The 5gφ level of BLi⁷⁺ at R = 2.5 bohr

An electron in ℝ³ has H = −½Δ − 5/r_A − 3/r_B in atomic units, with A and B fixed 2.5 apart. In ξ = (r_A+r_B)/2.5 and η = (r_B−r_A)/2.5, 5gφ has axial angular momentum m = 3, no node in ξ and one node in η. We enclose the 5gφ eigenvalue E.

Bounds are rounded outwards (lower ones down, upper ones up). Gaps and percentages come from the printed numbers, unless stated otherwise.

At R = 0 the level is the 5g state of charge 8, at −32/25. 4fφ and 5gφ never cross, so at large R they end at −25/32 (n = 4 on A) and −1/2 (n = 5 on A), 5gφ with parabolic numbers n₁ = 0, n₂ = 1. The united-atom series −32/25 + (32/4125)R² estimates −1.2315, without proof.

With E = −(8/25)p², 2r_Ar_B(H−E) splits into
X = −∂(ξ²−1)∂ + 9/(ξ²−1) + p²(ξ²−1) − 20ξ on ξ > 1 and Y = −∂(1−η²)∂ + 9/(1−η²) + p²(1−η²) − 5η on |η| < 1.
Let α be X's lowest eigenvalue, and β Y's second. Both grow with p, and they cancel at the p of 5gφ. So any p and λ with α ≥ λ ≥ −β prove E ≥ −(8/25)p², and the reverse inequalities prove the reverse.

For a lower bound take p = 1.96 and λ = −22.7, and put ν = 20/2p = 250/49 and x = 3.92(ξ−1). Expand in Laguerre functions, f = x^(3/2) e^(−x/2) Σ cₖLₖ⁽³⁾(x), whose squared norms go as the binomials C(k+3,3). X is the diagonal 7.84(k+2) − ν(ν−1) − 20, plus D†D with D = x d/dx + x/2 − 201/49, minus 17.64/(x+7.84). D†D is a sum of squares that link neighbouring k. The last term is −9/4 plus more squares, since f²x/(x+7.84) is the minimum of (f−d)² + xd²/7.84 over a second series d with coefficients dₖ. Dropping the squares that reach k ≥ 3 can only lower X + 22.7. It leaves a diagonal tail ≥ 18.7 and this form, exact in the proof and rounded here:
−4.799c₀² + 12.16c₁² + 108.8c₂² + (2.602c₀ + 4c₁)² + 4(1.602c₁ + 5c₂)² + 2.25(c₀ − d₀)² + 9(c₁ − d₁)² + 22.5(c₂ − d₂)² + 1.148(d₀ − d₁)² + 5.740(d₁ − d₂)².
Gaussian elimination, here and below on the exact form, gives the pivots 3.40 (d₀), 2.73 (c₀), 15.3 (d₁), 5.34 (c₁), 25.1 (d₂), 36.1 (c₂). Each negative one counts an eigenvalue under λ, and with no negative pivot, α ≥ −22.7.

On series Σ (2l+1)uₗPₗ⁽³⁾(η) of associated Legendre functions, Y − 22.7 has the form Σ C(l+3,6)[(2l+1)(l²+l−27.7)uₗ² + 5(l+4)(uₗ−uₗ₊₁)² + 3.8416(l+4)(l+5)(uₗ−uₗ₊₂)²/(2l+3)]. Dropping the squares that reach l ≥ 8 leaves a tail ≥ 44.3 and this symmetric 5×5 band matrix:
l | diagonal | to l+1 | to l+2 | pivot
3 | −51.00 | −35 | −23.90 | −51.0
4 | 5.915 | −280 | −176.0 | 29.9
5 | 3017 | −1260 | −744.7 | 707
6 | 21252 | −4200 | – | 9052
7 | 94090 | – | – | 87644
With one negative pivot, β ≥ 22.7 and E ≥ −(8/25)(1.96)² ≥ −1.230.

For an upper bound keep every square, but set the coefficients with k ≥ 3 or l ≥ 8 to zero, which can only raise α and β. At p = 1.95, λ = −22.8 and ν = 200/39, X + 22.8 gives
−5.020c₀² + 11.12c₁² + 105.8c₂² + (2.628c₀ + 4c₁)² + 4(1.628c₁ + 5c₂)² + 10(0.6282c₂)² + 2.25(c₀ − d₀)² + 9(c₁ − d₁)² + 22.5(c₂ − d₂)² + 1.154(d₀ − d₁)² + 5.769(d₁ − d₂)² + 17.31d₂²,
which is about −12 at (d₀, c₀, d₁, c₁, d₂, c₂) = (10, 17, −2, −5, 0, 1), so α < −22.8. Y − 22.8 gives Σ C(l+3,6)[(2l+1)(l²+l−27.8)uₗ² + 5(l+4)(uₗ−uₗ₊₁)² + 3.8025(l+4)(l+5)(uₗ−uₗ₊₂)²/(2l+3)]:
l | diagonal | to l+1 | to l+2 | pivot
3 | −51.94 | −35 | −23.66 | −51.9
4 | −2.176 | −280 | −174.2 | 21.4
5 | 2978 | −1260 | −737.1 | −268
6 | 23483 | −4200 | – | 65461
7 | 111517 | – | – | 113136
With 2 negative pivots, β < 22.8 and E < −1.216.

Keeping N Laguerre and L Legendre terms, and tuning p, gives these bounds on E. The spreads are the distances between the two bounds on α, and on β, at the true p.
N | L | α spread | β spread | lower | upper | gap/(−E) | time
0 | 0 | – | – | −1.94 | none | – | 5 ms
2 | 3 | 0.7 | 3 | −1.39 | −1.21 | 15% | 8 ms
3 | 5 | 0.005 | 0.006 | −1.22536 | −1.22485 | 0.042% | 7 ms
4 | 7 | 9×10⁻⁶ | 3×10⁻⁶ | −1.22494311 | −1.22494261 | 4.1×10⁻⁵% | 7 ms
5 | 9 | 1×10⁻⁷ | 4×10⁻¹⁰ | −1.2249427782 | −1.2249427721 | 5.0×10⁻⁷% | 8 ms
The first row, with no squares, solves 8p + 10/p − 100/p² = 7.25. With long cuts but one whole group of squares omitted, the bound is −1.48 without 5(1−η) (21% too low), −1.40 without D†D (14% too low), −1.38 without p²(1−η²) (13% too low) and −1.269 without the differences of the dₖ (3.6% too low). The estimate −1.2315 was 0.54% too low.

Uncertified, the eigenfunctions of X and Y for 5gφ have ⟨ξ⟩ = 2.646, ⟨ξ²⟩ = 7.521, ⟨η⟩ = 0.013 and ⟨η²⟩ = 0.273. So ⟨1/r_A⟩ = (4/5)(2.646 + 0.013)/(7.521 − 0.273) = 0.293, ⟨1/r_B⟩ = (4/5)(2.646 − 0.013)/(7.521 − 0.273) = 0.291. Their unrounded values give ⟨−½Δ⟩ = 1.11 and, by the virial theorem, dE/dR = 0.044.

Stretching BLi⁷⁺ in 5gφ, cuts that reach a gap of 0.01% before rounding give:
R | p | N | L | E
1.2 | 0.96 | 4 | 5 | [−1.2681, −1.2680]
2.5 | 2.0 | 4 | 6 | [−1.2250, −1.2249]
4 | 3.0 | 4 | 7 | [−1.1459, −1.1458]
6 | 4.3 | 3 | 8 | [−1.0256, −1.0254]
10 | 6.4 | 4 | 10 | [−0.83140, −0.83137]
20 | 11 | 3 | 15 | [−0.65849, −0.65845]